Bounding H² instead of H: five Pauli strings on two qubits

Each site has a spin ½ with Pauli matrices X, Y, Z, and a string is a product of these. Enclose the lowest eigenvalue E₀ of
  (a) H = −X₁ + 3X₁X₂ − 3Z₁Z₂ − 3Y₁Z₂ + 3Z₁Y₂
  (b) H = −X₁ − 3X₁X₂ + 3Z₁Z₂ − 2Y₁Z₂ − 3Z₁Y₂
  (c) H = 4X₁ + 4X₁X₂ − 2Z₁Z₂ + 3Y₁Z₂ − 3Z₁Y₂

Bounds, including intermediate ones, are rounded outwards (lower ones down, upper ones up). Percentages come from the rounded numbers as printed.

(a) A sum Σ aP of mutually anticommuting strings squares to Σ a², so it is at least −√(Σ a²). Splitting the terms into such groups,
  −X₁ − 3Z₁Z₂ − 3Y₁Z₂ ≥ −√(1 + 9 + 9) = −√19
  3X₁X₂ + 3Z₁Y₂ ≥ −6 (term by term)
and E₀ ≥ −6 − √19 ≥ −10.3589.

In H², only commuting pairs leave cross terms:
  2(−X₁)(3X₁X₂) = −6X₂
  2(3X₁X₂)(−3Z₁Z₂) = 18Y₁Y₂
  2(3X₁X₂)(−3Y₁Z₂) = −18Z₁Y₂
  2(3X₁X₂)(3Z₁Y₂) = 18Y₁Z₂
  2(−3Y₁Z₂)(3Z₁Y₂) = −18X₁X₂
So H² = 37 − 6X₂ + 18Y₁Z₂ + 18Y₁Y₂ − 18Z₁Y₂ − 18X₁X₂.

Grouping again,
  −6X₂ + 18Y₁Z₂ + 18Y₁Y₂ ≤ √(36 + 324 + 324) = 6√19
  −18X₁X₂ − 18Z₁Y₂ ≤ 36 (term by term)
Thus H² ≤ 73 + 6√19 and E₀ ≥ −9.9576.

Squaring once more helps. B = H² − 37 has B² = 1332 + 648Y₁Z₂ + 648Z₁Z₂ + 216X₁ − 648X₁X₂ − 648Z₁Y₂, where
  216X₁ + 648Z₁Z₂ + 648Y₁Z₂ ≤ √(46656 + 419904 + 419904) = 216√19
  −648X₁X₂ − 648Z₁Y₂ ≤ 1296 (term by term)
so B ≤ 59.7455 and E₀ ≥ −9.8360.

For an upper bound, take the state (unnormalized, with Z = 1 on ↑):
  7|↑↑⟩ + (−1 − 4i)|↑↓⟩ + (1 + 4i)|↓↑⟩ − 7|↓↓⟩ on sites 1 and 2, with ⟨X₁⟩ = 7/33, ⟨X₁X₂⟩ = −1, ⟨Y₁Z₂⟩ = 28/33, ⟨Z₁Y₂⟩ = −28/33, ⟨Z₁Z₂⟩ = 16/33
This gives ⟨H⟩ = −7/33 + 3·(−1) − 3·(16/33) − 3·(28/33) + 3·(−28/33) = −322/33 ≤ −9.7575.

Hence −9.8360 ≤ E₀ ≤ −9.7575, a gap of 0.80% of the trial energy's depth below the spectrum's mean (at 0). Numerically (uncertified) E₀ ≈ −9.7823, so the lower bound has 68% of the slack.

(b) Grouping the terms,
  −X₁ + 3Z₁Z₂ − 3Z₁Y₂ ≥ −√(1 + 9 + 9) = −√19
  −3X₁X₂ − 2Y₁Z₂ ≥ −5 (term by term)
and E₀ ≥ −5 − √19 ≥ −9.3589.

The cross terms are
  2(−X₁)(−3X₁X₂) = 6X₂
  2(−3X₁X₂)(3Z₁Z₂) = 18Y₁Y₂
  2(−3X₁X₂)(−2Y₁Z₂) = 12Z₁Y₂
  2(−3X₁X₂)(−3Z₁Y₂) = 18Y₁Z₂
  2(−2Y₁Z₂)(−3Z₁Y₂) = 12X₁X₂
So H² = 32 + 6X₂ + 18Y₁Z₂ + 18Y₁Y₂ + 12Z₁Y₂ + 12X₁X₂.

Grouping again,
  6X₂ + 18Y₁Z₂ + 18Y₁Y₂ ≤ √(36 + 324 + 324) = 6√19
  12X₁X₂ + 12Z₁Y₂ ≤ 24 (term by term)
Thus H² ≤ 56 + 6√19 and E₀ ≥ −9.0639.

Squaring once more helps. B = H² − 32 has B² = 972 + 288Y₁Z₂ − 432Z₁Z₂ + 144X₁ + 432X₁X₂ + 432Z₁Y₂, where
  144X₁ − 432Z₁Z₂ + 432Z₁Y₂ ≤ √(20736 + 186624 + 186624) = 144√19
  432X₁X₂ + 288Y₁Z₂ ≤ 720 (term by term)
so B ≤ 48.1631 and E₀ ≥ −8.9534.

For an upper bound, take the state:
  (1 − 4i)|↑↑⟩ + 7|↑↓⟩ + 7|↓↑⟩ + (1 − 4i)|↓↓⟩ on sites 1 and 2, with ⟨X₁⟩ = 7/33, ⟨X₁X₂⟩ = 1, ⟨Y₁Z₂⟩ = ⟨Z₁Y₂⟩ = 28/33, ⟨Z₁Z₂⟩ = −16/33
This gives ⟨H⟩ = −7/33 − 3 + 3·(−16/33) − 2·(28/33) − 3·(28/33) = −98/11 ≤ −8.9090.

Hence −8.9534 ≤ E₀ ≤ −8.9090, a gap of 0.50% of the trial energy's depth below the spectrum's mean (at 0). Numerically E₀ ≈ −8.9161, so the lower bound has 84% of the slack.

(c) Grouping the terms,
  4X₁ − 2Z₁Z₂ + 3Y₁Z₂ ≥ −√(16 + 4 + 9) = −√29
  4X₁X₂ − 3Z₁Y₂ ≥ −7 (term by term)
and E₀ ≥ −7 − √29 ≥ −12.3852.

The cross terms are
  2(4X₁)(4X₁X₂) = 32X₂
  2(4X₁X₂)(−2Z₁Z₂) = 16Y₁Y₂
  2(4X₁X₂)(3Y₁Z₂) = 24Z₁Y₂
  2(4X₁X₂)(−3Z₁Y₂) = −24Y₁Z₂
  2(3Y₁Z₂)(−3Z₁Y₂) = −18X₁X₂
So H² = 54 + 32X₂ − 24Y₁Z₂ + 16Y₁Y₂ + 24Z₁Y₂ − 18X₁X₂.

Grouping again,
  32X₂ − 24Y₁Z₂ + 16Y₁Y₂ ≤ √(1024 + 576 + 256) = 8√29
  −18X₁X₂ + 24Z₁Y₂ ≤ 42 (term by term)
Thus H² ≤ 96 + 8√29 and E₀ ≥ −11.7933.

Squaring once more helps. B = H² − 54 has B² = 2756 − 864Y₁Z₂ + 576Z₁Z₂ − 1152X₁ − 1152X₁X₂ + 864Z₁Y₂, where
  −1152X₁ + 576Z₁Z₂ − 864Y₁Z₂ ≤ √(1327104 + 331776 + 746496) = 288√29
  −1152X₁X₂ + 864Z₁Y₂ ≤ 2016 (term by term)
so B ≤ 79.5169 and E₀ ≥ −11.5550.

For an upper bound, take the state:
  5|↑↑⟩ + (2 + 3i)|↑↓⟩ + (−2 − 3i)|↓↑⟩ − 5|↓↓⟩ on sites 1 and 2, with ⟨X₁⟩ = −10/19, ⟨X₁X₂⟩ = −1, ⟨Y₁Z₂⟩ = −15/19, ⟨Z₁Y₂⟩ = 15/19, ⟨Z₁Z₂⟩ = 6/19
This gives ⟨H⟩ = 4·(−10/19) + 4·(−1) − 2·(6/19) + 3·(−15/19) − 3·(15/19) = −218/19 ≤ −11.4736.

Hence −11.5550 ≤ E₀ ≤ −11.4736, a gap of 0.71% of the trial energy's depth below the spectrum's mean (at 0). Numerically E₀ ≈ −11.4833, so the lower bound has 88% of the slack.